TE gap above band 6 of a hexagonal photonic crystal of round holes, with plane group p31m

Light in the plane of an infinite crystal obeys −∇·(∇H/ε) = (2πν)² H, for the field perpendicular to the plane, where ν is 1 over the vacuum wavelength. The cell is spanned by two unit vectors 120° apart. With centres in fractional coordinates, ε = 1 in discs of radius 0.18 centred at (0, 0.45), (0.45, 0) and (0.55, 0.55); ε = 1 in a disc of radius 0.09 centred at (0, 0); and ε = 16 elsewhere. Bound max ν₆(k) and min ν₇(k) over the Brillouin zone.

Bounds, including that on |k|, are rounded outwards (lower ones down, upper ones up). So are the percentages that bound gap/midgap, which come from the printed bounds on ν.

Wave vectors are listed in the reciprocal basis, so exp(2πi G·r) is periodic for integers G = (h, j), and |G|² = (4/3)[h² + hj + j²]. The discs fill f = 3×π×0.18²/(√3/2) ≈ 0.3526 and π×0.09²/(√3/2) ≈ 0.02938 of the cell. So 1/ε has mean 0.4206 and Fourier coefficients (15/16) × Σ f F S, where F = 2J₁(x)/x at x = 2π|G| × radius, and S is the mean of exp(−2πi G·r) over the centres. These are the first few, with each entry calculated from unrounded values:

G | G² | x | F | S | coefficient
(1, 0) | 4/3 | 1.31, 0.65 | 0.801, 0.948 | −0.301, 1 | −0.0536
(1, 1) | 4 | 2.26, 1.13 | 0.483, 0.848 | −0.364 − 0.402i, 1 | −0.0348 − 0.0642i
(2, 0) | 16/3 | 2.61, 1.31 | 0.358, 0.801 | 0.873, 1 | 0.1253
(2, 1) | 28/3 | 3.46, 1.73 | 0.090, 0.671 | −0.243 + 0.363i, 1 | 0.0112 + 0.0108i
(3, 0) | 12 | 3.92, 1.96 | −0.017, 0.591 | −0.059, 1 | 0.0166
(2, 2) | 16 | 4.52, 2.26 | −0.105, 0.483 | 0.642 + 0.075i, 1 | −0.0090 − 0.0026i
(3, 1) | 52/3 | 4.71, 2.35 | −0.119, 0.450 | −0.410 − 0.690i, 1 | 0.0286 + 0.0272i

Write [g] for a function's matrix in the kept plane waves. Ritz's method, with [1/ε], gives upper bounds. By Cauchy–Schwarz, multiplication by a positive g is at least the operator that is [1/g]⁻¹ on those waves and 0 on the rest. Apply that to g = 1/ε − 1/c, with a constant c > 16. The omitted waves then decouple and see ε = c. So replacing [1/ε] by 1/c + [1/g]⁻¹ gives lower bounds, so long as each omitted wave has |k + G|² ≥ cν².

Symmetry and time reversal leave 1/12 of the zone, a triangle with corners Γ = (0, 0), M = (1/2, 0) and K = (1/3, 1/3). There |k| ≤ 0.667, so c = (least omitted |G| − 0.667)²/0.64², rounded down, serves up to ν = 0.64. The usual inverse rule, [ε]⁻¹, is the limit c → ∞, which has no such guarantee. Where a coarse search puts the edges:

waves | next G² | c | ν₆ at M | ν₇ at M | ν₇ by the inverse rule | time
19 | 28/3 | 13.9 | ≤ 0.894, no lower bound | ≤ 0.965, no lower bound | 0.562 | 3 ms
61 | 76/3 | 46.5 | [0.495, 0.645] | [0.563, 0.736] | 0.579 | 11 ms
199 | 76 | 158 | [0.512, 0.563] | [0.578, 0.635] | 0.580 | 0.1 s
595 | 676/3 | 502 | [0.515, 0.543] | [0.581, 0.610] | 0.582 | 1.5 s

With 595 waves, the symmetry points and corners have:

k | vacuum ν² | ν₆ | ν₇
Γ | 0, 4/3 (×6) | [0.466, 0.496] | [0.591, 0.642]
M | 1/3 (×2), 1 (×2), 7/3 (×4) | [0.515, 0.543] | [0.581, 0.610]
K | 4/9 (×3), 16/9 (×3), 28/9 (×6) | [0.505, 0.534] | [0.600, 0.625]

The quadratic form is convex in k. So on a triangle, the top Ritz value in the centre's six lowest states is greatest at a corner, and bounds ν₆ from above. Five triangles give ν₆ ≤ 0.552:

corners | its ν there
Γ, (1/4, 0), (1/6, 1/6) | 0.498, 0.523, 0.533
(1/6, 1/6), (1/3, 1/12), K | 0.540, 0.540, 0.552
(1/4, 0), (1/3, 1/12), (1/6, 1/6) | 0.523, 0.541, 0.529
(1/4, 0), M, (1/3, 1/12) | 0.529, 0.552, 0.538
(1/3, 1/12), M, K | 0.545, 0.548, 0.544

For ν₇, take the lower-bound form, replace it by its tangent in k at the centre, and add a large penalty, of rank six, on its own six lowest states there. The least eigenvalue is then at most ν₇², and concave in k, so it's least at a corner. Five triangles give ν₇ ≥ 0.571:

corners | its ν there
Γ, (1/4, 0), (1/6, 1/6) | 0.578, 0.598, 0.591
(1/6, 1/6), (1/3, 1/12), K | 0.585, 0.583, 0.583
(1/4, 0), (1/3, 1/12), (1/6, 1/6) | 0.598, 0.585, 0.595
(1/4, 0), M, (1/3, 1/12) | 0.594, 0.572, 0.586
(1/3, 1/12), M, K | 0.580, 0.571, 0.587

Now bisect the worst cell repeatedly, each half keeping its parent's bound if that is better.

triangles | max ν₆ ≤ | min ν₇ ≥ | gap/midgap ≥ | time
1 + 1 | 0.577 | 0.537 | not proved | 1.0 s
5 + 5 | 0.552 | 0.571 | 3.3% | 6.3 s
20 + 20 | 0.543 | 0.581 | 6.7% | 32 s

So 0.543 < ν < 0.581 has no TE mode. Conversely ν₆ ≥ 0.515 at M and ν₇ ≤ 0.610 there too, which encloses both edges and limits the ratio to 16.9%. Before rounding, the cutoff's uncertainty in those two levels makes up nearly all of the enclosures' combined width. Those two Ritz states hold 89% and 85% of their electric energy where ε = 16.

With 301 waves and other sizes:

radius | max ν₆ | min ν₇
0.165, 0.075 | [0.479, 0.512] | [0.523, 0.584]
0.175, 0.085 | [0.501, 0.539] | [0.564, 0.633]
0.185, 0.095 | [0.526, 0.570] | [0.593, 0.639]
0.195, 0.105 | [0.556, 0.608] | [0.624, 0.675]